Temple's inequality for a quadratic potential with a 1/r⁴ core in four dimensions

(a) A particle in four dimensions has H = −∇² + V with V = r²/20 + 1/(2r⁴) (ħ²/2m = 1). E₀ is its lowest energy with angular momentum ℓ = 1. Enclose E₀ from the mean and variance of H in simple states, with a proved bound on the next level.
(b) As in (a), with V = r²/10 + 1/(2r⁴).

Bounds are rounded outwards (lower ones down, upper ones up), ρ is rounded down, and energy variances are rounded up. Gaps and percentages come from the rounded numbers as printed.

(a) Writing ψ = rYf(r), with Y a spherical harmonic, makes f a radial function in 6 dimensions, with ∇²f = f″ + 5f′/r and weight r⁵.

Let E₁ be the next level in this sector. The isotonic potential V₀ = 49r²/1024 + 161/(1600r²) has levels eₙ = (7/32)(4n + 121/20). Since
  r⁴(V − V₀) = 11r⁶/5120 − 161r²/1600 + 1/2 = (r² − 5)²(11r²/5120 + 1/50) + 19r⁴/12800 + 1169r²/25600 ≥ 0
min–max gives E₁ ≥ 1407/640.

If E₁ ≥ ρ, then (H − E₀)(H − ρ) ≥ 0, so a state of mean energy η < ρ and variance σ² gives Temple's bounds η − σ²/(ρ − η) ≤ E₀ ≤ η. Take ρ = 35/16.

For f = φ = r^(5/2) e^(−3r/2), (H + 9/4)f = (r²/20 + 15/r − 65/(4r²) + 1/(2r⁴))φ. Averaging over the normalized φ², ⟨rⁿ⁺¹⟩/⟨rⁿ⟩ = (n + 11)/3, so ⟨1/r⁸⟩ = 81/22400, ⟨1/r⁶⟩ = 27/5600, ⟨1/r⁵⟩ = 9/1120, ⟨1/r⁴⟩ = 9/560, ⟨1/r³⟩ = 3/80, ⟨1/r²⟩ = 1/10, ⟨1/r⟩ = 3/10, ⟨r⟩ = 11/3, ⟨r²⟩ = 44/3 and ⟨r⁴⟩ = 8008/27. Then
  (f, (H + 9/4)f) = ⟨r²/20 + 15/r − 65/(4r²) + 1/(2r⁴)⟩ = 11/15 + 9/2 − 13/8 + 9/1120 = 12151/3360
  ‖(H + 9/4)f‖² = ⟨r⁴/400 + 3r/2 − 13/8 + 4501/(20r²) − 975/(2r³) + 4225/(16r⁴) + 15/r⁵ − 65/(4r⁶) + 1/(4r⁸)⟩ = 1001/1350 + 11/2 − 13/8 + 4501/200 − 585/32 + 7605/1792 + 27/224 − 351/4480 + 81/89600 = 907351/69120
so η = −9/4 + 12151/3360 = 4591/3360 and σ² = 907351/69120 − (12151/3360)² < 0.0491. Thus E₀ ≥ 4591/3360 − 0.0491/(35/16 − 4591/3360) > 1.306.

So 1.306 ≤ E₀ ≤ 1.367, a gap of 5.3% of the height above the bottom of the well (1.15). Numerically (uncertified) E₀ ≈ 1.3531. On the same scale the lower bound misses it by 4.1%, and the upper by 1.2%. By Eckart's inequality this state has a squared overlap of at least (ρ − η)/(ρ − E₀) ≥ (2759/3360)/(35/16 − 1.306) ≥ 0.931 with the true one.

(b) The isotonic potential V₀ = 25r²/256 + 161/(1600r²) has levels eₙ = (5/16)(4n + 121/20). Since
  r⁴(V − V₀) = 3r⁶/1280 − 161r²/1600 + 1/2 = (r² − 4)²(3r²/1280 + 3/160) + 19r²/1600 + 1/5 ≥ 0
min–max gives E₁ ≥ 201/64.

Take ρ = 25/8.

For f = φ = r^(3/2) e^(−3r/2), (H + 9/4)f = (r²/10 + 12/r − 33/(4r²) + 1/(2r⁴))φ. Averaging over the normalized φ², ⟨rⁿ⁺¹⟩/⟨rⁿ⟩ = (n + 9)/3, so ⟨1/r⁸⟩ = 729/4480, ⟨1/r⁶⟩ = 81/2240, ⟨1/r⁵⟩ = 81/2240, ⟨1/r⁴⟩ = 27/560, ⟨1/r³⟩ = 9/112, ⟨1/r²⟩ = 9/56, ⟨1/r⟩ = 3/8, ⟨r⟩ = 3, ⟨r²⟩ = 10 and ⟨r⁴⟩ = 440/3. Then
  (f, (H + 9/4)f) = ⟨r²/10 + 12/r − 33/(4r²) + 1/(2r⁴)⟩ = 1 + 9/2 − 297/224 + 27/1120 = 2351/560
  ‖(H + 9/4)f‖² = ⟨r⁴/100 + 12r/5 − 33/20 + 1441/(10r²) − 198/r³ + 1089/(16r⁴) + 12/r⁵ − 33/(4r⁶) + 1/(4r⁸)⟩ = 22/15 + 36/5 − 33/20 + 12969/560 − 891/56 + 29403/8960 + 243/560 − 2673/8960 + 729/17920 = 190555/10752
so η = −9/4 + 2351/560 = 1091/560 and σ² = 190555/10752 − (2351/560)² < 0.0978. Thus E₀ ≥ 1091/560 − 0.0978/(25/8 − 1091/560) > 1.865.

So 1.865 ≤ E₀ ≤ 1.949, a gap of 5.3% of the height above the bottom of the well (1.60). Numerically (uncertified) E₀ ≈ 1.9197. On the same scale the lower bound misses it by 3.4%, and the upper by 1.8%. By Eckart's inequality this state has a squared overlap of at least (ρ − η)/(ρ − E₀) ≥ (659/560)/(25/8 − 1.865) ≥ 0.933 with the true one.